Raising a lower bound a few operators at a time: 5 electrons in 5 orbitals of the radical O=N[SiH2] with its O–N bond stretched to 2.50 Å

The radical H₂NOSi (SMILES O=N[SiH2]), with its O–N bond stretched from 1.25 to 2.50 Å. It lies in the xy plane. Bond lengths in Å: N–Si 1.63. We keep 5 electrons in 5 atom-centred combinations of ROHF/def2-SVP orbitals of the doublet, and freeze the other 26. They are 1 = pz(N), 2 = pz(Si), 3 = p(O→N), 4 = p(N→O), 5 = p(O).

Let a_p and b_p remove an up and a down electron from orbital p, and E_pq = a_p†a_q + b_p†b_q. Then H = Σ h_pq E_pq + ½ Σ (pq|rs) (E_pq E_rs − δ_qr E_ps) is defined by these rounded integrals, with h_pq = h_qp and (pq|rs) = (qp|rs) = (rs|pq). Any others are set to zero. That can drop small repulsion integrals, apart from their mean field, which we add to h. With that and the rounding, this H is only a model of the active space. Energies are in millihartree.
h11 = −1822, h22 = −1074, h33 = −1916, h44 = −1870, h55 = −1943, h12 = −102, h34 = −19, h35 = −2, h45 = −2
(11|11) = 694, (11|22) = 279, (11|33) = 224, (11|44) = 628, (11|55) = 202, (22|22) = 380, (22|33) = 142, (22|44) = 265, (22|55) = 130, (33|33) = 722, (33|44) = 250, (33|55) = 690, (44|44) = 711, (44|55) = 223, (55|55) = 818
(12|12) = 7, (14|14) = 36, (34|34) = 5, (35|35) = 38
(11|12) = −6, (11|34) = −20, (11|35) = 2, (22|12) = 2, (33|34) = −17, (44|12) = −7, (44|34) = −23, (44|35) = 2, (55|34) = −18
(12|34) = 2, (13|14) = −2, (35|45) = −2

E₀ is the lowest energy of this finite-basis H for 5 electrons with total spin 1/2. ⟨H⟩ is linear in the moments γ_pq = ⟨E_pq⟩ and Γ(pq|rs) = ⟨E_pq E_rs⟩ − δ_qr γ_ps, the spin-free one- and two-electron reduced density matrices (RDMs). As H is real, we can take the state to be real, with γ_pq = γ_qp and Γ(pq|rs) = Γ(rs|pq) = Γ(qp|sr). Minimizing ⟨H⟩ over all values of the moments that meet a chosen set of necessary conditions is a semidefinite program, and gives a lower bound (the variational 2-RDM method, or bootstrap).

Our operators are the excitations E_pq, the triplet excitations M_pq = √6 b_p†a_q, the singlet pairs S_pq = b_q a_p + b_p a_q, the triplet pairs T_pq = √6 a_q a_p, the hole pairs S† and T†, and c_p = √2 a_p and c†. The square roots only clear fractions. Averaging a state over all directions of its spin leaves γ and Γ unchanged, so we always do so, for trial states too. Then γ and Γ determine the averages of our operators' products. Normal ordering gives
⟨E_pq†E_rs⟩ = δ_pr γ_qs + Γ(qp|rs)
⟨M_pq†M_rs⟩ = 3δ_pr γ_qs − Γ(qp|rs) − 2Γ(qs|rp)
⟨S_pq†S_rs⟩ = Γ(pr|qs) + Γ(ps|qr)
⟨T_pq†T_rs⟩ = Γ(pr|qs) − Γ(ps|qr)
For holes, add 2δ_pq w_rs + 2δ_rs w_pq − δ_ps w_rq − δ_rq w_ps to each Γ(pq|rs), where w = δ − γ.

The N-representability conditions that we impose are:
- Sum rules, two for the number of electrons and one for the total spin: Σ γ_pp = 5, Σ_r Γ(pq|rr) = 4γ_pq and Σ Γ(pq|qp) = −4.
- Box bounds: 0 ≤ γ_pp ≤ 2, 0 ≤ Γ(pp|qq) ≤ 4, and any other γ is within ±1 and Γ within ±2.
- ⟨A†A⟩ ≥ 0 for each single operator A above.
- The square O†O has ⟨O†O⟩ ≥ 0 for every real combination O of the operators in a chosen basis, so that their moment matrix ⟨A†B⟩ is positive semidefinite. It has a block for each type of operator, and the constant 1 counts as type E. Complete blocks give the P (S, T), Q (S†, T†) and G (E, M) conditions.

This H is small enough to diagonalize, so we do that first. To make a trial state, we take the main kets of the exact lowest state, and optimize and round their amplitudes. This trial state, which we don't normalize, gives an upper bound. In its kets, pq creates the singlet pair a_p†b_q† + a_q†b_p†, pp creates a_p†b_p†, and a lone p creates a_p†.
ψ = 50|12 34 5⟩ + 38|11 34 5⟩ + 19|11 33 5⟩ + 19|22 34 5⟩ + 16|12 35 4⟩ + 14|12 33 5⟩ + 13|11 35 4⟩ + 9|12 44 5⟩ + 7|11 44 5⟩ + 7|14 23 5⟩ + 7|22 35 4⟩ + 4|22 44 5⟩ + 3|22 33 5⟩
Its energy is U ≈ −5815.205. The orbitals hold 1.19, 0.81, 1.05, 0.95 and 1.00 electrons. By the gap we mean U minus the lower bound, and by a gain or loss a rise or fall of the lower bound. We also solve with complete blocks beforehand, and use that bound and E₀ to judge our progress and decide when to stop.

We start with the operators that act on a single orbital:
Complete blocks: c, c†
Block E: 1, E11, E22, E33, E44, E55
Block M: M11, M22, M33, M44, M55
Block S: S11, S22, S33, S44, S55
Block S†: S11†, S22†, S33†, S44†, S55†
The bound is then −6288.

At each step we look for single operators or small groups that would rule out the current minimizer, and shortlist them, mainly by cheap estimates that use ψ. We try each candidate by solving again, and keep the one that raises the bound most per operator. Those that we show or work through are picked afterwards: the winner, and a sample that favours large gains and violations. Choices are made before rounding, and ties or very near ties are broken arbitrarily. Gains, losses and computed bounds follow from the rounded gaps, so a very small gain or loss shows as zero. Moments, matrix entries, weights and other diagnostics are each rounded from unrounded values, so they can disagree in the last digits, or show as zero when small. Numbers are computed in floating point unless they are called proved. Proved bounds are rounded outwards, and the windows between them come from the printed numbers. By the minimizer we mean the optimal moments, taken near their analytic centre if they aren't unique.

The dual solution is a certificate: it writes ⟨H⟩ as the bound plus nonnegative terms, such as weighted squares. A term's slack is its value in ψ, so the slacks add up to the gap and show where the bound, or ψ, falls short. In a tight certificate, an operator's square can therefore have a large weight only if the operator nearly annihilates ψ. A certificate's split into squares isn't unique, so squares that we quote in different places can come from different splits. In tables, O combines the new operators, and perhaps some already in the basis, so that its square has a negative average at the minimizer.

Step 1. The gap is 473. We try 29 candidates, and show 9.
Slack in each block or other part of the certificate, leaving out any that rounds to zero: box bounds 236, single operators 37, E 71, S 21, S† 1, c 20, c† 87.
Terms with most slack, taking at most one from each block: 34(2 + Γ(22|34)) has 81; the square of c4† + c3† + … with weight 82 has 80.
The off-diagonal moments that lower the minimizer's energy most, relative to ψ, are Γ(34|44) = 2 (0.18 in ψ; coefficient −46 in ⟨H⟩, counting every term with this moment), Γ(11|34) = 2 (0.64 in ψ; coefficient −40 in ⟨H⟩), Γ(34|55) = 2 (0.51 in ψ; coefficient −36 in ⟨H⟩) and γ12 = 1 (0.85 in ψ; coefficient −204 in ⟨H⟩).
add | O | ⟨O†O⟩ | in ψ | gain
E12, E34, E43 | E12 − 0.9 E11 + 0.7 E34 + 0.7 E43 | −15 | 1.6 | 310
E12, E43 | E12 − 0.9 E11 + 0.9 E43 | −11 | 1.6 | 208
E34 | E34 − 0.7 E11 + 0.7 E22 | −5.6 | 1.8 | 127
E43 | E43 − 0.8 E44 | −4.2 | 1.3 | 139
M21 | M21 − 0.9 M22 | −12 | 0.1 | 27
M31, M41 | M31 + 0.9 M41 | −8.6 | 1.5 | 14
M34 | M34 + 0.8 M11 + 0.8 M55 | −16 | 3.4 | 36
S34 | S34 − S44 | −8.0 | 0.93 | 108
S35† | S35† − S55† | −5.3 | 0.08 | 8
We keep E43, which moves an electron from p(O→N) to p(N→O). The new certificate has E43 in the square of E22 + 0.28 E43 − 0.28 E44 − 0.94 + …, with weight 65, and its cross terms with E43 supply −10 of the coefficient −46 of Γ(34|44) in ⟨H⟩.

Step 2. The gap is 334. We try 27 candidates, and show 10.
Slack by part: box bounds 113, single operators 28, E 73, S 14, S† 7, c 36, c† 63.
Terms with most slack: the square of c3† + c4† + 0.03 c5† with weight 58 has 57; the square of E44 + 0.98 E11 + 0.51 E22 − 2.44 + … with weight 352 has 41; the square of c2 − c1 with weight 84 has 26.
Off the diagonal, the energy is lowered most by γ12 = 1 (0.85 in ψ; coefficient −204 in ⟨H⟩), Γ(33|34) = 1.00 (0.32 in ψ; coefficient −34 in ⟨H⟩) and γ34 = 1.00 (0.51 in ψ; coefficient −38 in ⟨H⟩).
The minimizer has Γ(11|12) = 2 (0.58 in ψ; coefficient −12 in ⟨H⟩), Γ(12|21) = −1.00 (0.67 in ψ; coefficient 7 in ⟨H⟩), γ11 = 1.00, γ12 = 1, γ22 = 1.00 and Γ(11|11) = 0.00. For O = E12 − 0.8 E11,
⟨O†O⟩ = [γ22 + Γ(12|21)] + 0.64[γ11 + Γ(11|11)] − 1.6[γ12 + Γ(11|12)] = 0.00 + 0.64 − 4.80 = −4.16, against 0.28 in ψ.
Adding E12 gains 69.
Other candidates:
add | O | ⟨O†O⟩ | in ψ | gain
E13, E14 | E14 − 0.8 E13 | −4.0 | 0.34 | 12
E34 | E33 − E34 | −2.0 | 1.2 | 94
E35 | E35 + 0.8 E11 − 0.6 E33 | −4.8 | 0.37 | 16
M21 | M21 − 0.9 M22 | −12 | 0.1 | 27
M43 | M43 + 0.7 M11 + 0.7 M55 | −12 | 3.0 | 54
S12 | S12 + S22 | −8.0 | 2.7 | 32
S34 | S55 − 0.9 S34 | −6.4 | 1.3 | 40
S12† | S12† + S22† | −12 | 0.1 | 24
S34† | S55† − 0.9 S34† | −6.4 | 1.3 | 31
We keep E34, which moves an electron from p(N→O) to p(O→N). The new certificate has E34 in the square of E44 + 0.98 E11 + 0.17 E34 − 2.72 + …, with weight 396.

Step 3. The gap is 239.6. We try 27 candidates, and show 6.
Off the diagonal, the energy is lowered most by γ12 = 1.00 (0.85 in ψ; coefficient −204 in ⟨H⟩), Γ(11|12) = 2 (0.58 in ψ; coefficient −12 in ⟨H⟩) and Γ(12|44) = 2 (0.81 in ψ; coefficient −14 in ⟨H⟩).
The minimizer has Γ(35|54) = 2 (−0.21 in ψ; coefficient −4 in ⟨H⟩). For A = T45† and B = T35†,
⟨A†A⟩ = 6 − 3γ44 − 3γ55 + Γ(44|55) − Γ(45|54) = 1.09
⟨A†B⟩ = −3γ34 + Γ(34|55) − Γ(35|54) = −3.25, ⟨B†B⟩ = 6 − 3γ33 − 3γ55 + Γ(33|55) − Γ(35|53) = 1.91
So O = A + 0.9B has ⟨O†O⟩ = −3.2, against 1.0 in ψ.
Adding T35† and T45† would constrain Γ(35|54), whose box-bound term has slack 9. They gain 6.8.
Other candidates:
add | O | ⟨O†O⟩ | in ψ | gain
E12 | E12 − 0.8 E11 | −4.1 | 0.28 | 76.9
E54 | E55 − 0.7 E11 − 0.5 E54 | −0.27 | 0.43 | 0.0
M21 | M21 − M22 | −13 | 0.1 | 26.7
S12 | S12 + S22 | −8.0 | 2.7 | 31.9
S12† | S12† + S22† | −12 | 0.1 | 24.0
We keep E12, which moves an electron from pz(Si) to pz(N). The operator E12 − 0.8 E11 takes an electron from the antibonding combination of pz(Si) and pz(N), φ2 − 0.8φ1 (where φ_p is orbital p), which holds only 0.13 electrons. So its square averages to only 0.28 in ψ, against 1.5 for E12 alone. The new certificate has E12 in the square of E12 − E44 − 0.86 E11 + 0.29 E22 + …, with weight 7.0, and its cross terms with E12 supply all of the coefficient −12 of Γ(11|12) in ⟨H⟩.

Step 4. The gap is 162.7. We try 28 candidates, and show 8.
Slack by part: box bounds 50, single operators 13, E 43, M 4, S 13, S† 7, c 29, c† 4.
Terms with most slack: the square of E44 + 0.81 E11 − 0.24 E22 − 1.52 + … with weight 117 has 36; the square of c2 − 0.98 c1 with weight 99 has 29.
Off the diagonal, the energy is lowered most by γ12 = 1.00 (0.85 in ψ; coefficient −204 in ⟨H⟩), Γ(14|41) = −0.97 (−0.70 in ψ; coefficient 36 in ⟨H⟩) and Γ(13|41) = 2 (−0.33 in ψ; coefficient −4 in ⟨H⟩).
The minimizer has Γ(13|41) = 2 (−0.33 in ψ; coefficient −4 in ⟨H⟩), γ11 = 1.01, γ33 = 1.03, Γ(11|11) = 0.04, Γ(11|34) = 0.73, Γ(33|44) = 0.91 and Γ(34|43) = 0.90. For O = M43 + 0.8 M11,
⟨O†O⟩ = [3γ33 − 2Γ(33|44) − Γ(34|43)] + 0.64[3γ11 − 3Γ(11|11)] − 1.6[Γ(11|34) + 2Γ(13|41)] = 0.37 + 1.86 − 7.57 = −5.34, against 2.0 in ψ.
Adding M43 gains 16.7.
Other candidates:
add | O | ⟨O†O⟩ | in ψ | gain
E21 | E22 − 0.9 E21 | −1.7 | 0.41 | 54.4
M12 | M12 − 0.5 M11 + 0.5 M22 | −3.2 | 0.79 | 44.4
M34 | M34 + 0.8 M11 | −5.5 | 1.7 | 17.6
S34 | S55 − 0.8 S34 | −5.2 | 1.0 | 18.9
S35 | S35 − S55 | −7.5 | 0.13 | 3.9
S34† | S55† − 0.8 S34† | −5.2 | 1.0 | 18.5
T13†, T14† | T13† + 0.8 T14† | −2.7 | 1.0 | 6.5
We keep E21, which moves an electron from pz(N) to pz(Si). The operator E21 − 1.3 E22 takes an electron from the antibonding combination of pz(N) and pz(Si), φ1 − 1.3φ2, which holds only 0.13 electrons. So its square averages to only 0.50 in ψ, against 1.9 for E21 alone. The new certificate has E21 in the square of E22 − 0.65 E21 − 0.6 E11 + 0.81 + …, with weight 57, and its cross terms with E21 supply −134 of the coefficient −204 of γ12 in ⟨H⟩.

Step 5. The gap is 108.3. We try 26 candidates, and show 10.
Slack by part: box bounds 50, single operators 18, E 22, M 1, S 2, S† 11, c† 4.
Terms with most slack: the square of E11 + 0.93 E21 + 0.85 E44 − 2.66 + … with weight 23 has 13; 4.0(2 − Γ(13|41)) has 9.
Off the diagonal, the energy is lowered most by Γ(34|44) = 0.39 (0.18 in ψ; coefficient −46 in ⟨H⟩), Γ(13|41) = 2 (−0.33 in ψ; coefficient −4 in ⟨H⟩) and Γ(35|54) = 2 (−0.21 in ψ; coefficient −4 in ⟨H⟩).
The minimizer has Γ(11|35) = −2 (0.00 in ψ; coefficient 4 in ⟨H⟩) and Γ(33|35) = 1.74 (0.00 in ψ; coefficient 0 in ⟨H⟩). For A = E35, B = E11 and C = E33,
⟨A†A⟩ = γ55 + Γ(35|53) = 0.01
⟨A†B⟩ = Γ(11|35) = −2, ⟨B†B⟩ = γ11 + Γ(11|11) = 1.60
⟨A†C⟩ = γ35 + Γ(33|35) = 2.04, ⟨B†C⟩ = Γ(11|33) = 1.30, ⟨C†C⟩ = γ33 + Γ(33|33) = 1.29
So O = A + 0.7B − 0.7C has ⟨O†O⟩ = −5.5, against 0.25 in ψ.
Adding E35 would constrain Γ(11|35) and Γ(35|44), whose box-bound terms have slack 8 + 8 = 16. It gains 15.9.
Other candidates:
add | O | ⟨O†O⟩ | in ψ | gain
M12 | M12 + 0.8 M33 + 0.8 M44 | −2.6 | 1.0 | 6.9
M13, M31, M41 | M13 + M41 + 0.6 M31 | −13 | 2.5 | 14.7
M21 | M33 + M44 + 0.9 M21 | −2.2 | 2.2 | 0.0
M34 | M34 + 0.8 M11 | −6.0 | 1.7 | 19.5
M43 | M43 + 0.8 M11 | −5.5 | 2.0 | 15.8
M45 | M11 + M22 + 0.6 M45 | −0.52 | 0.46 | 0.0
S12 | S22 + 0.8 S11 − 0.8 S12 | −1.2 | 0.11 | 14.4
S34 | S55 − 0.8 S34 | −5.3 | 1.0 | 21.3
S34† | S55† − 0.8 S34† | −5.3 | 1.0 | 18.4
We keep S34, which takes a singlet pair from p(O→N) and p(N→O). To see why S44 and S34 go together, note that S44|12 44 5⟩ = S34|12 34 5⟩. These kets have amplitudes 9 and 50 in ψ, so they cancel in S44 − 0.18 S34. Its square averages to 0.0044 in ψ, against 0.085 for S44 alone. The new certificate has S34 in the square of S44 + 0.39 S33 − 0.28 S34 + 0.18 S11 + …, with weight 20, and its cross terms with S34 supply all of the coefficient −4 of Γ(13|14) in ⟨H⟩.

Step 6. The gap is 87.0. We try 25 candidates, and show 10.
(a) The minimizer has Γ(35|55) = 1.79 (0.00 in ψ; coefficient 0 in ⟨H⟩), γ33 = 1.10, γ35 = 0.34, γ55 = 1.00, Γ(33|55) = 1.10, Γ(35|53) = −0.99 and Γ(55|55) = 0.01. For O = S35† − S55†,
⟨O†O⟩ = [2 − γ33 − γ55 + Γ(33|55) + Γ(35|53)] + [4 − 4γ55 + 2Γ(55|55)] − 2[2Γ(35|55) − 2γ35] = 0.01 + 0.02 − 5.80 = −5.77, against 0.08 in ψ.
Adding S35† gains 7.8.
(b) The minimizer has γ45 = 0.53 (0.00 in ψ; coefficient −4 in ⟨H⟩) and Γ(45|55) = 0.43 (0.00 in ψ; coefficient 0 in ⟨H⟩). For A = E55, B = E54, C = E12 and D = E21,
⟨A†A⟩ = γ55 + Γ(55|55) = 1.02
⟨A†B⟩ = γ45 + Γ(45|55) = 0.96, ⟨B†B⟩ = γ44 + Γ(45|54) = 0.91
⟨A†C⟩ = Γ(12|55) = 0.87, ⟨B†C⟩ = Γ(12|45) = 0, ⟨C†C⟩ = γ22 + Γ(12|21) = 1.52
⟨A†D⟩ = Γ(12|55) = 0.87, ⟨B†D⟩ = Γ(12|54) = 0, ⟨C†D⟩ = Γ(12|12) = −0.15, ⟨D†D⟩ = γ11 + Γ(12|21) = 1.88
So O = A − 0.7B − 0.5C − 0.4D has ⟨O†O⟩ = −0.82, against 0.76 in ψ.
Adding E54 gains 0.0.
(c) The minimizer has Γ(13|41) = 2 (−0.33 in ψ; coefficient −4 in ⟨H⟩), γ11 = 1.16, γ44 = 0.93, Γ(11|11) = 0.44, Γ(11|34) = 0.84, Γ(33|44) = 0.93 and Γ(34|43) = 0.85. For O = M34 + 0.8 M11,
⟨O†O⟩ = [3γ44 − 2Γ(33|44) − Γ(34|43)] + 0.64[3γ11 − 3Γ(11|11)] − 1.6[Γ(11|34) + 2Γ(13|41)] = 0.08 + 1.38 − 7.74 = −6.28, against 1.7 in ψ.
Adding M34 gains 19.2.
Gains from other candidates: E13 and E14 → 10.2; E35 → 16.0; E53 → 15.5; M21 → 0.0; M43 → 17.6; M53 → 1.9; T13† and T14† → 7.0.
We keep M34, which moves an electron from p(N→O) to p(O→N) and flips its spin. Note that M34|12 44 5⟩ = M33|12 34 5⟩. These kets have amplitudes 9 and 50 in ψ, so they cancel in M34 − 0.18 M33. Its square averages to 0.25 in ψ, against 0.36 for M34 alone. The new certificate has M34 in the square of M34 − 0.18 M33 + 0.08 M11 + 0.08 M55 + …, with weight 12, and its cross terms with M34 supply all of the coefficient −4 of Γ(35|54) in ⟨H⟩.

Step 7. The gap is 67.8. We try 24 candidates, and show 8.
Terms with most slack: the square of E11 + 0.88 E21 + 0.7 E44 − 2.42 + … with weight 27 has 13; the square of S14† with weight 32 has 9; 4.0(2 + Γ(11|35)) has 8.
(a) The minimizer has Γ(35|55) = 1.83 (0.00 in ψ; coefficient 0 in ⟨H⟩), Γ(33|55) = 1.09, Γ(35|53) = −1.00 and Γ(55|55) = 0.00. For O = S35 − S55,
⟨O†O⟩ = [Γ(33|55) + Γ(35|53)] + 2Γ(55|55) − 4Γ(35|55) = 0.09 + 0.00 − 7.32 = −7.23, against 0.13 in ψ.
Adding S35 gains 3.6.
(b) The minimizer has Γ(11|35) = −2 (0.00 in ψ; coefficient 4 in ⟨H⟩) and Γ(33|35) = 1.83 (0.00 in ψ; coefficient 0 in ⟨H⟩). For A = E35, B = E11 and C = E33,
⟨A†A⟩ = γ55 + Γ(35|53) = 0.00
⟨A†B⟩ = Γ(11|35) = −2, ⟨B†B⟩ = γ11 + Γ(11|11) = 1.55
⟨A†C⟩ = γ35 + Γ(33|35) = 2.20, ⟨B†C⟩ = Γ(11|33) = 1.29, ⟨C†C⟩ = γ33 + Γ(33|33) = 1.30
So O = A + 0.7B − 0.7C has ⟨O†O⟩ = −5.7, against 0.25 in ψ.
Adding E35 gains 16.2.
Gains from other candidates: E54 → 0.0; M12 → 4.8; M35 → 2.0; M53 → 1.8; S12 → 16.1; S12† → 15.2.
We keep E35, which moves an electron from p(O) to p(O→N). The new certificate has E35 in the square of E35 + 0.11 E11 + 0.11 E44 − 0.17, with weight 19, and its cross terms with E35 supply all of the coefficient 4 of Γ(35|44) in ⟨H⟩.

Step 8. The gap is 51.6. We try 22 candidates, and show 12.
(a) The minimizer has Γ(34|53) = −0.78 (0.00 in ψ; coefficient 0 in ⟨H⟩), γ33 = 1.10, Γ(34|43) = 0.81 and Γ(35|53) = −1.00. For O = E53 + 0.4 E43,
⟨O†O⟩ = [γ33 + Γ(35|53)] + 0.16[γ33 + Γ(34|43)] + 0.8Γ(34|53) = 0.10 + 0.31 − 0.62 = −0.21, against 0.41 in ψ.
Adding E53 gains 2.1.
(b) The minimizer has Γ(12|12) = −0.15 (0.23 in ψ; coefficient 7 in ⟨H⟩). For A = S11†, B = S12† and C = S22†,
⟨A†A⟩ = 4 − 4γ11 + 2Γ(11|11) = 0.23
⟨A†B⟩ = −2γ12 + 2Γ(11|12) = −0.72, ⟨B†B⟩ = 2 − γ11 − γ22 + Γ(11|22) + Γ(12|21) = 1.46
⟨A†C⟩ = 2Γ(12|12) = −0.30, ⟨B†C⟩ = −2γ12 + 2Γ(12|22) = −1.11, ⟨C†C⟩ = 4 − 4γ22 + 2Γ(22|22) = 0.88
So O = A + 0.8B + 0.8C has ⟨O†O⟩ = −1.3, against 0.11 in ψ.
Adding S12† gains 15.0.
(c) The minimizer has Γ(12|12) = −0.15 (0.23 in ψ; coefficient 7 in ⟨H⟩), Γ(11|11) = 0.40, Γ(11|12) = 0.51, Γ(11|22) = 0.71, Γ(12|21) = 0.71, Γ(12|22) = 0.31 and Γ(22|22) = 0.06. For O = S22 + 0.8 S11 − 0.7 S12,
⟨O†O⟩ = 2Γ(22|22) + 1.28Γ(11|11) + 0.49[Γ(11|22) + Γ(12|21)] + 3.2Γ(12|12) − 2.8Γ(12|22) − 2.24Γ(11|12) = 0.12 + 0.51 + 0.70 − 0.48 − 0.87 − 1.14 = −1.16, against 0.19 in ψ.
Adding S12 gains 15.8.
Gains from other candidates: M12 → 4.7; M21 → 0.0; M35 → 0.0; M43 → 1.2; M45 → 0.0; M54 → 0.0; S35 → 0.0; S45 → 0.0; S34† → 1.5.
We keep S12, which takes a singlet pair from pz(N) and pz(Si). The operator S12 − 0.8 S11 takes an electron from the antibonding combination of pz(Si) and pz(N), φ2 − 0.8φ1, which holds only 0.13 electrons. So its square averages to only 0.16 in ψ, against 1.4 for S12 alone. The new certificate has S12 in the square of S22 − 0.59 S12 + 0.27 S11, with weight 36.

Step 9. The gap is 35.8. We try 22 candidates, and show 12.
Terms with most slack: the square of S14† with weight 36 has 10; the square of E11 + 0.81 E44 + 0.63 E22 − 2.48 + … with weight 403 has 5; the square of c4 − 0.8 c5 − 0.59 c3 with weight 2.5 has 3.4.
(a) The minimizer has Γ(13|32) = 0 (−0.48 in ψ; coefficient 0 in ⟨H⟩) and Γ(14|42) = 0 (−0.37 in ψ; coefficient 0 in ⟨H⟩). For A = M12, B = M33 and C = M44,
⟨A†A⟩ = 3γ22 − 2Γ(11|22) − Γ(12|21) = 0.40
⟨A†B⟩ = −Γ(12|33) − 2Γ(13|32) = −0.91, ⟨B†B⟩ = 3γ33 − 3Γ(33|33) = 2.66
⟨A†C⟩ = −Γ(12|44) − 2Γ(14|42) = −0.90, ⟨B†C⟩ = −Γ(33|44) − 2Γ(34|43) = −2.51, ⟨C†C⟩ = 3γ44 − 3Γ(44|44) = 2.54
So O = A + 0.8B + 0.8C has ⟨O†O⟩ = −2.4, against 1.0 in ψ.
Adding M12 gains 3.8.
(b) The minimizer has Γ(14|14) = −0.18 (0.00 in ψ; coefficient 36 in ⟨H⟩) and Γ(14|24) = −0.23 (0.00 in ψ; coefficient 0 in ⟨H⟩). For A = S11†, B = S44† and C = S12†,
⟨A†A⟩ = 4 − 4γ11 + 2Γ(11|11) = 0.33
⟨A†B⟩ = 2Γ(14|14) = −0.36, ⟨B†B⟩ = 4 − 4γ44 + 2Γ(44|44) = 0.43
⟨A†C⟩ = −2γ12 + 2Γ(11|12) = −0.83, ⟨B†C⟩ = 2Γ(14|24) = −0.46, ⟨C†C⟩ = 2 − γ11 − γ22 + Γ(11|22) + Γ(12|21) = 1.40
So O = A + 0.7B + 0.6C has ⟨O†O⟩ = −0.84, against 0.20 in ψ.
Adding S12† gains 7.6.
(c) The minimizer has Γ(34|53) = −0.75 (0.00 in ψ; coefficient 0 in ⟨H⟩), Γ(33|45) = 0.60 (0.00 in ψ; coefficient 0 in ⟨H⟩), Γ(33|44) = 0.92, Γ(33|55) = 1.11, Γ(34|43) = 0.80 and Γ(35|53) = −0.99. For O = T34 − 0.5 T35,
⟨O†O⟩ = [Γ(33|44) − Γ(34|43)] + 0.25[Γ(33|55) − Γ(35|53)] − [Γ(33|45) − Γ(34|53)] = 0.12 + 0.53 − 1.35 = −0.70, against 0.73 in ψ.
Adding T34 and T35 gains 0.0. The new minimizer satisfies this square mainly by moving Γ(33|45) from 0.60 to −0.64.
Gains from other candidates: E53 → 1.4; E54 → 0.0; M21 → 2.6; M43 → 1.0; M54 → 0.0; S45 → 0.0; S12† and S34† → 8.0; S34† → 1.8; S35† → 0.2.
We keep S12†, which puts a singlet pair into pz(N) and pz(Si). The operator S12† + 0.8 S22† puts an electron into the bonding combination of pz(N) and pz(Si), φ1 + 0.8φ2, which already holds 1.87 electrons. So its square averages to only 0.16 in ψ, against 1.4 for S12† alone. The new certificate has S12† in the square of S11† + 0.98 S12† + 0.67 S22† + 0.27 S44† + …, with weight 11, and its cross terms with S12† supply −71 of the coefficient −204 of γ12 in ⟨H⟩.

Step 10. The gap is 28.18. We try 22 candidates, and show 7.
Slack by part: single operators 13.5, E 6.0, M 4.2, S 0.8, S† 0.3, c 3.4.
Off the diagonal, the energy is lowered most by Γ(14|41) = −0.94 (−0.70 in ψ; coefficient 36 in ⟨H⟩), Γ(11|34) = 0.78 (0.64 in ψ; coefficient −40 in ⟨H⟩) and γ45 = 0.76 (0.00 in ψ; coefficient −4 in ⟨H⟩).
add | O | ⟨O†O⟩ | in ψ | gain
E53 | E53 + 0.4 E43 | −0.22 | 0.41 | 1.76
M21 | M21 + M33 + 0.7 M11 + 0.7 M44 | −3.3 | 0.87 | 0.00
M43 | M43 + 0.6 M33 + 0.5 M11 | −0.48 | 0.82 | 1.07
M53 | M34 + 0.2 M11 + 0.15 M44 − 0.12 M53 | −0.019 | 0.39 | 0.01
S45 | S55 − 0.7 S45 | −1.2 | 0.53 | 0.00
S35† | S35† − 0.8 S33† | −0.16 | 0.14 | 0.09
T13†, T23† | T13† + 0.7 T23† | −0.66 | 0.24 | 0.00
We keep E53, which moves an electron from p(O→N) to p(O). The new certificate has E53 in the square of E22 + 0.95 E11 − 0.86 E53 − 2.28 + …, with weight 10.

Step 11. The gap is 26.42. We try 38 candidates, and show 6.
Terms with most slack: the square of S14† with weight 20 has 6; the square of E14 with weight 16 has 4.1; the square of E11 + 0.89 E44 + 0.6 E22 − 2.49 + … with weight 379 has 3.6.
Gains from some candidates: E41 and E42 → 0.00; E54 → 0.21; M12 → 0.00; M21 → 0.00; M43 → 0.78; S34† → 0.31.
A larger group can help where its members can't. So when progress is slow, we may also add many of a block's operators at once, and repeatedly drop those that the certificate needs least. Of the groups along the way that are small enough for one step (never over 14) and keep over 15% of the gain that the pruning starts with, we take the one that gains most per operator. Blocks that are hardly violated or lack fewer than four operators are left out. A dash means that the operators added gain too little to be worth pruning, or that pruning left no such group.
block | lowest eigenvalue if complete | missing operators | gain from all | group left by pruning | its gain | per operator
E | −0.78 | 14 | 7.63 | E14, E24, E41, E42, E45, E54 | 5.82 | 0.97
M | −2.1 | 19 | 5.12 | M12, M21, M43 | 2.97 | 0.99
S | −0.88 | 8 | 1.15 | – | – | –
S† | −0.39 | 9 | 1.78 | – | – | –
T | −0.26 | 10 | 0.00 | – | – | –
T† | −1.3 | 10 | 0.00 | – | – | –
We keep M12, M21 and M43.

Step 12. The gap is 23.45. We try 22 candidates, and show 10.
(a) The minimizer has Γ(13|24) = 0.22 (0.00 in ψ; coefficient 0 in ⟨H⟩) and Γ(14|23) = 0.22 (0.00 in ψ; coefficient 0 in ⟨H⟩). For A = S44†, B = S12†, C = S22† and D = S34†,
⟨A†A⟩ = 4 − 4γ44 + 2Γ(44|44) = 0.27
⟨A†B⟩ = 2Γ(14|24) = −0.01, ⟨B†B⟩ = 2 − γ11 − γ22 + Γ(11|22) + Γ(12|21) = 1.33
⟨A†C⟩ = 2Γ(24|24) = −0.01, ⟨B†C⟩ = −2γ12 + 2Γ(12|22) = −1.13, ⟨C†C⟩ = 4 − 4γ22 + 2Γ(22|22) = 1.07
⟨A†D⟩ = −2γ34 + 2Γ(34|44) = −0.67, ⟨B†D⟩ = Γ(13|24) + Γ(14|23) = 0.45, ⟨C†D⟩ = 2Γ(23|24) = 0.15, ⟨D†D⟩ = 2 − γ33 − γ44 + Γ(33|44) + Γ(34|43) = 1.71
So O = A − 0.9B − 0.9C + 0.6D has ⟨O†O⟩ = −0.42, against 0.12 in ψ.
Adding S34† gains 0.22.
(b) The minimizer has γ45 = 0.63 (0.00 in ψ; coefficient −4 in ⟨H⟩). For A = T34† and B = T35†,
⟨A†A⟩ = 6 − 3γ33 − 3γ44 + Γ(33|44) − Γ(34|43) = 0
⟨A†B⟩ = −3γ45 + Γ(33|45) − Γ(34|53) = −1.02, ⟨B†B⟩ = 6 − 3γ33 − 3γ55 + Γ(33|55) − Γ(35|53) = 1.76
So O = A + 0.5B has ⟨O†O⟩ = −0.58, against 0.69 in ψ.
Adding T34† and T35† gains 0.00. The new minimizer satisfies this square mainly by moving Γ(33|45) from 0.51 to 1.52.
(c) The minimizer has Γ(45|55) = 0.51 (0.00 in ψ; coefficient 0 in ⟨H⟩), Γ(44|55) = 0.99, Γ(45|54) = −0.27 and Γ(55|55) = 0.05. For O = S55 − 0.7 S45,
⟨O†O⟩ = 2Γ(55|55) + 0.49[Γ(44|55) + Γ(45|54)] − 2.8Γ(45|55) = 0.10 + 0.35 − 1.43 = −0.98, against 0.53 in ψ.
Adding S45 gains 0.00. The new minimizer satisfies this square mainly by moving Γ(45|55) from 0.51 to 0.00.
Gains from other candidates: E54 → 0.42; M45 → 0.00; S34† and S35† → 1.02; S34†, S35† and S45† → 1.52; S35† → 0.80; T34 and T35 → 0.00; T14†, T15† and T25† → 0.00.
We keep S35†, which puts a singlet pair into p(O→N) and p(O).

Step 13. The gap is 22.65. We try 23 candidates, and show 7.
Gains from some candidates: M45 → 0.00; M51 and M52 → 0.02; S45 → 0.00; S34† → 0.22; S45† → 0.46; T13, T14 and T23 → 0.06; T15†, T24† and T25† → 0.00.
We again try pruning whole blocks.
block | lowest eigenvalue if complete | missing operators | gain from all | group left by pruning | its gain | per operator
E | −0.60 | 14 | 7.81 | E14, E24 | 2.04 | 1.02
M | −0.93 | 16 | 1.53 | M45, M54 | 1.07 | 0.54
S | −0.87 | 8 | 2.87 | S14, S24 | 1.62 | 0.81
S† | −0.33 | 8 | 4.07 | S14†, S24† | 3.33 | 1.67
T | −0.29 | 10 | 0.06 | – | – | –
T† | −1.0 | 10 | 0.00 | – | – | –
We keep S14† and S24†.

Step 14. The gap is 19.32. We try 26 candidates, and show 7.
Slack by part: single operators 0.9, E 6.8, M 5.8, S 0.8, S† 5.0.
Off the diagonal, the energy is lowered most by Γ(14|41) = −0.84 (−0.70 in ψ; coefficient 36 in ⟨H⟩), Γ(11|34) = 0.75 (0.64 in ψ; coefficient −40 in ⟨H⟩) and Γ(35|53) = −0.98 (−0.92 in ψ; coefficient 38 in ⟨H⟩).
Gains from some candidates: E45 → 0.02; E54 → 0.44; M51 and M52 → 0.03; M54 → 0.00; S45 → 0.00; S45† → 0.40; T13, T14 and T23 → 0.05.
We again try pruning whole blocks.
block | lowest eigenvalue if complete | missing operators | gain from all | group left by pruning | its gain | per operator
E | −0.51 | 14 | 4.65 | E31, E41, E42, E45, E54 | 3.45 | 0.69
M | −0.79 | 16 | 1.19 | M35, M53 | 1.12 | 0.56
S | −0.81 | 8 | 1.56 | S14, S24 | 1.01 | 0.51
S† | −0.27 | 6 | 0.74 | – | – | –
T | −0.23 | 10 | 0.10 | – | – | –
T† | −0.94 | 10 | 0.00 | – | – | –
We keep E31, E41, E42, E45 and E54.

Step 15. The gap is 15.87. We try 24 candidates, and show 9.
(a) The minimizer has Γ(25|52) = −0.63 (−0.43 in ψ; coefficient 0 in ⟨H⟩), Γ(11|55) = 1.21, Γ(12|55) = 0.86, Γ(15|51) = −0.53, Γ(15|52) = −0.39 and Γ(22|55) = 0.78. For O = S25 − 0.6 S15,
⟨O†O⟩ = [Γ(22|55) + Γ(25|52)] + 0.36[Γ(11|55) + Γ(15|51)] − 1.2[Γ(12|55) + Γ(15|52)] = 0.150 + 0.245 − 0.564 = −0.169, against 0.10 in ψ.
Adding S15 and S25 gains 0.21, though neither helps alone.
(b) The minimizer has Γ(35|53) = −0.98 (−0.92 in ψ; coefficient 38 in ⟨H⟩) and γ33 = 1.080 (1.050 in ψ). For A = S35† and B = S45†,
⟨A†A⟩ = 2 − γ33 − γ55 + Γ(33|55) + Γ(35|53) = 0.001
⟨A†B⟩ = −γ34 + Γ(34|55) + Γ(35|54) = −0.22, ⟨B†B⟩ = 2 − γ44 − γ55 + Γ(44|55) + Γ(45|54) = 1.10
So O = A + 0.2B has ⟨O†O⟩ = −0.043, against 0.045 in ψ.
Adding S45† gains 0.87.
Gains from other candidates: E32 → 0.57; M14, M24 and M31 → 0.00; M35 → 0.03; M53 → 0.01; S13 and S23 → 0.08; S35 → 0.04; S34† → 0.55.
We keep S45†, which puts a singlet pair into p(N→O) and p(O). Note that S35†|12 44 5⟩ = −S45†|12 34 5⟩. These kets have amplitudes 9 and 50 in ψ, so they cancel in S35† + 0.18 S45†. Its square averages to 0.044 in ψ, against 0.084 for S35† alone. The new certificate has S45† in the square of S35† + 0.17 S55† + 0.16 S45† + 0.05 S44† + …, with weight 24, and its cross terms with S45† supply −7.6 of the coefficient −38 of γ34 in ⟨H⟩.

Step 16. The gap is 15.00. We try 24 candidates, and show 9.
Terms with most slack: the square of E11 + 0.91 E44 + 0.56 E22 − 2.48 + … with weight 457 has 2.9; the square of M34 − 0.37 M43 + 0.21 M44 − 0.2 M33 + … with weight 13 has 2.9.
(a) The minimizer has Γ(13|24) = 0.35 (0.00 in ψ; coefficient 0 in ⟨H⟩) and Γ(14|23) = 0.35 (0.00 in ψ; coefficient 0 in ⟨H⟩). For A = S12†, B = S22†, C = S44† and D = S34†,
⟨A†A⟩ = 2 − γ11 − γ22 + Γ(11|22) + Γ(12|21) = 1.35
⟨A†B⟩ = −2γ12 + 2Γ(12|22) = −1.15, ⟨B†B⟩ = 4 − 4γ22 + 2Γ(22|22) = 1.06
⟨A†C⟩ = 2Γ(14|24) = −0.01, ⟨B†C⟩ = 2Γ(24|24) = −0.01, ⟨C†C⟩ = 4 − 4γ44 + 2Γ(44|44) = 0.30
⟨A†D⟩ = Γ(13|24) + Γ(14|23) = 0.69, ⟨B†D⟩ = 2Γ(23|24) = 0.23, ⟨C†D⟩ = −2γ34 + 2Γ(34|44) = −0.72, ⟨D†D⟩ = 2 − γ33 − γ44 + Γ(33|44) + Γ(34|43) = 1.69
So O = A + B − 0.9C − 0.8D has ⟨O†O⟩ = −1.0, against 0.36 in ψ.
Adding S34† gains 0.65.
(b) The minimizer has Γ(14|23) = 0.35 (0.00 in ψ; coefficient 0 in ⟨H⟩). For A = E41, B = E23 and C = E42,
⟨A†A⟩ = γ11 + Γ(14|41) = 0.39
⟨A†B⟩ = Γ(14|23) = 0.35, ⟨B†B⟩ = γ33 + Γ(23|32) = 0.41
⟨A†C⟩ = γ12 + Γ(14|42) = 0.48, ⟨B†C⟩ = Γ(23|24) = 0.12, ⟨C†C⟩ = γ22 + Γ(24|42) = 0.72
So O = A − 0.6B − 0.5C has ⟨O†O⟩ = −0.11, against 0.35 in ψ.
Adding E23 gains 0.00.
Gains from other candidates: E32 → 0.26; M14, M24 and M31 → 0.00; M45 → 0.00; M53 → 0.00; M54 → 0.01; S13 and S23 → 0.04; S15 and S25 → 0.08.
We keep S34†, which puts a singlet pair into p(O→N) and p(N→O). Note that S33†|12 44 5⟩ = −S34†|12 34 5⟩. These kets have amplitudes 9 and 50 in ψ, so they cancel in S33† + 0.18 S34†. Its square averages to 0.0044 in ψ, against 0.085 for S33† alone. The new certificate has S34† in the square of S33† + 0.36 S34† + 0.29 S44† − 0.22 S22† + …, with weight 6.2, and its cross terms with S34† supply −11 of the coefficient −38 of γ34 in ⟨H⟩.

With 23 operators added, the bound is −5829.56 and the gap is 14.35. We stop here, because little is left to gain in this way.

Gains from completing one block: E → 0.66; M → 0.11; S → 0.16; S† → 0.01; T → 0.02; T† → 0.03.
Completing every block, which gives all of P, Q and G, would leave a gap of 13.16. Adding the T1 and T2 conditions as well, ⟨O†O + OO†⟩ ≥ 0 for every cubic O, would leave 3.34.

To see which of the first 15 choices still matter, we take each out of the final basis in turn:
operators | gain when added | loss if removed now
E43 | 139 | 37.1
E34 | 94 | 49.7
E12 | 76.9 | 32.1
E21 | 54.4 | 15.08
S34 | 21.3 | 1.15
M34 | 19.2 | 2.41
E35 | 16.2 | 0.12
S12 | 15.8 | 1.76
S12† | 7.6 | 1.55
E53 | 1.76 | 1.40
M12, M21, M43 | 2.97 | 4.50
S35† | 0.80 | 1.09
S14†, S24† | 3.33 | 2.57
E31, E41, E42, E45, E54 | 3.45 | 4.42
S45† | 0.87 | 0.97

The sum-of-squares certificate for the conditions that we chose, rounded to rational numbers and verified in exact arithmetic, proves E₀ ≥ −5829.56. These are some of its main squares:
weight | operator | slack
471 | E11 + 0.91 E44 + 0.63 E22 − 2.54 + … | 2.7
156 | E22 + 0.39 E12 − 0.23 E21 − 1.12 + … | 1.3
13 | E41 − 0.59 E42 + 0.3 E31 | 1.0
11 | M34 + 0.45 M44 − 0.36 M43 + 0.25 M11 + … | 2.6
7.9 | S12† + 0.95 S11† + 0.74 S22† + 0.35 S44† + … | 0.5
6.8 | M12 − 0.66 M21 + 0.56 M22 − 0.46 M11 + … | 0.7

With the trial state, we have proved −5829.56 ≤ E₀ ≤ −5815.20, a window of 14.36. Our earlier diagonalization gave E₀ ≈ −5816.10, so the lower bound is off by 13.46 and the upper by 0.90.